Ising model on the ruby lattice: how to share the energy among clusters

The infinite ruby lattice has sites (−1,−1), (2,−1), (1,1), (3,1), (−1,2), (1,3), repeated with periods (5,0) and (0,5), with metric R² = x² + xy + y². Each site has a spin σ = ±1, and H = Σ J σᵢσⱼ − Σ h σᵢ, counting each pair once, with couplings labelled by symmetry class.

class | R² | example | pairs per site
1 | 3 | (2,−1) to (1,1) | 1
2 | 4 | (1,1) to (3,1) | 1
4 | 9 | (−2,1) to (1,1) | 1

Bound the ground-state energy per site, E₀, for (J₁, J₂, J₄, h) = (3, 2, 1, 4), (8, −7, 8, 23) and (4, −1, 1, 7).

With spatial averages M = ⟨σ⟩ and C = ⟨σᵢσⱼ⟩, the energy per site is E = J₁C₁ + J₂C₂ + J₄C₄ − hM. If a cluster's energy ε averages to E over its symmetry images, then E₀ ≥ min ε. Equal shares divide each coefficient by the number of such terms in the cluster. Optimized shares, from a linear program, move weight between terms that are congruent under the lattice's symmetries. Consistent marginals also allow differences of congruent products that are not in H, which average to zero too. Every bound is checked exactly on all states. The clusters need not be nested, and a site's letter also stands for its value.

sites | cluster | terms in M, C₁, C₂, C₄ | states up to symmetry
5 | a (2,−1), b (1,1), c (3,1), d (−1,2), e (1,3) | 5, 2, 3, 1 | 20
8 | a (1,−2), b (6,−2), c (2,−1), d (4,−1), e (1,1), f (3,1), g (−1,2), k (4,2) | 8, 6, 2, 4 | 76
9 | a (2,−1), b (4,−1), c (1,1), d (3,1), e (−1,2), f (4,2), g (1,3), k (−1,4), l (2,4) | 9, 6, 6, 3 | 104
12 | a (1,−2), b (6,−2), c (−1,−1), d (2,−1), e (4,−1), f (7,−1), g (−2,1), k (1,1), l (3,1), m (6,1), o (−1,2), p (4,2) | 12, 12, 2, 12 | 1072

The 5-site cluster can be checked by hand. The table below lists its states up to symmetry, with their sums of the terms in M, C₁, C₂, C₄, and their energies.
For (3, 2, 1, 4), equal shares for (M, C₁, C₂, C₄) are (−4/5, 3/2, 2/3, 1), which gives ε₁ ≥ −76/15. Adding (13/30)(c + e) − (13/15)b, which averages to 0, gives ε₁′ ≥ −10/3.
For (8, −7, 8, 23), equal shares are (−23/5, 4, −7/3, 8), which gives ε₂ ≥ −144/5. Adding (22/5)(c + e) − (22/5)(a + d), which averages to 0, gives ε₂′ ≥ −20.
For (4, −1, 1, 7), equal shares are (−7/5, 2, −1/3, 1), which gives ε₃ ≥ −103/15. Adding (9/10)(c + e) − (3/5)(a + d) − (3/5)b + (1/3)ce − (1/6)(bc + be), which averages to 0, gives ε₃′ ≥ −5.

abcde | sums of its terms | 30ε₁ | 15ε₁′ | 15ε₂ | 15ε₂′ | 15ε₃ | ε₃′
+++++ | 5, 2, 3, 1 | 60 | 30 | −210 | −210 | −45 | −3
++++− | 3, 2, −1, 1 | 28 | 1 | 68 | −64 | 17 | −1
+++−+ | 3, 0, 3, −1 | −42 | −21 | −432 | −300 | −93 | −5
+++−− | 1, 0, −1, −1 | −74 | −50 | −154 | −154 | −31 | −3
++−+− | 1, 2, −1, 1 | 76 | 12 | 206 | −58 | 59 | 1
++−−+ | 1, 0, −1, −1 | −74 | −50 | −154 | −154 | −31 | −3
++−−− | −1, 0, −1, −1 | −26 | −39 | −16 | −148 | 11 | −1
+−+++ | 3, −2, −1, 1 | −152 | −50 | −172 | −172 | −103 | −5
+−++− | 1, −2, −1, 1 | −104 | −39 | −34 | −166 | −61 | −5
+−+−+ | 1, 0, −1, −1 | −74 | −11 | −154 | −22 | −31 | 1
+−+−− | −1, 0, −1, −1 | −26 | 0 | −16 | −16 | 11 | 1
+−−+− | −1, −2, 3, 1 | 24 | 12 | −36 | −300 | −39 | −5
+−−−+ | −1, 0, −1, −1 | −26 | 0 | −16 | −16 | 11 | 1
+−−−− | −3, 0, 3, −1 | 102 | 51 | −18 | −150 | 33 | 1
−++−+ | 1, −2, 3, 1 | −24 | −12 | −174 | 90 | −81 | −3
−++−− | −1, −2, −1, 1 | −56 | −41 | 104 | 236 | −19 | −1
−+−−− | −3, −2, −1, 1 | −8 | −30 | 242 | 242 | 23 | 1
−−+−+ | −1, 2, −1, 1 | 124 | 88 | 344 | 608 | 101 | 11
−−+−− | −3, 2, −1, 1 | 172 | 99 | 482 | 614 | 143 | 11
−−−−− | −5, 2, 3, 1 | 300 | 150 | 480 | 480 | 165 | 11

For (3, 2, 1, 4), take σ = −1 only where y ≡ 2, 3 mod 5 (6-site cell). Its moments (M, C₁, C₂, C₄) are (1/3, −1/3, −1/3, −1/3), so E₀ ≤ −10/3. The table gives a lowest state of each cluster under equal shares, and its lower bounds. Gaps, in brackets, are relative to the ordering energy (a uniformly random configuration’s energy minus this one’s), 10/3. Consistent marginals gain nothing over optimized shares on these clusters.

sites | lowest state | equal | optimized
5 | +−+++ | −76/15 (52%) | −10/3
8 | +++−−+++ | −5 (50%) | −4 (20%)
9 | +−++−−−++ | −31/9 (3.3%) | −10/3
12 | +++−+−−+−+++ | −14/3 (40%) | −4 (20%)

So E₀ = −10/3. On 5 sites equal shares pick +−+++, which, averaged over the cluster's symmetries, gives ⟨b⟩ = −1 but ⟨c⟩ = 1, although these are congruent.

For (8, −7, 8, 23), take σ = −1 only at (−1,−3), (−3,−1), (−1,−1), (1,1), (3,1), (1,3), with periods (10,0), (0,10) (24-site cell). Its moments are (1/2, 0, 1, 0), so E₀ ≤ −37/2. Gaps, in brackets, are relative to the ordering energy, 37/2. Consistent marginals gain nothing over optimized shares on these clusters. An entry “same” repeats the bound to its left.

sites | lowest state | equal | optimized
5 | +++−+ | −144/5 (56%) | −20 (8.1%)
8 | ++++−−++ | −127/6 (14%) | −20 (8.1%)
9 | ++++−−++− | −61/3 (9.9%) | −37/2
12 | +++−−+−++−++ | −20 (8.1%) | same

So E₀ = −37/2. On 5 sites equal shares pick +++−+, which gives ⟨a⟩ = 0 but ⟨c⟩ = 1.

For (4, −1, 1, 7), take σ = −1 only at (−1,−3), (4,−3), (−3,−1), (−1,−1), (1,1), (3,1), (1,3), (6,3), with periods (10,0), (0,10) (24-site cell). Its moments are (1/3, −1/3, 2/3, −1/3), so E₀ ≤ −14/3. Gaps, in brackets, are relative to the ordering energy, 14/3. Consistent marginals gain nothing over optimized shares on these clusters.

sites | lowest state | equal | optimized
5 | +−+++ | −103/15 (47%) | −5 (7.1%)
8 | ++++−−++ | −35/6 (25%) | −5 (7.1%)
9 | ++−−++−++ | −19/3 (36%) | −14/3
12 | +++−−+−++−++ | −5 (7.1%) | same

So E₀ = −14/3.

The linear programs for the two largest clusters took 0.05 s on 9 sites and 0.4 s on 12 sites.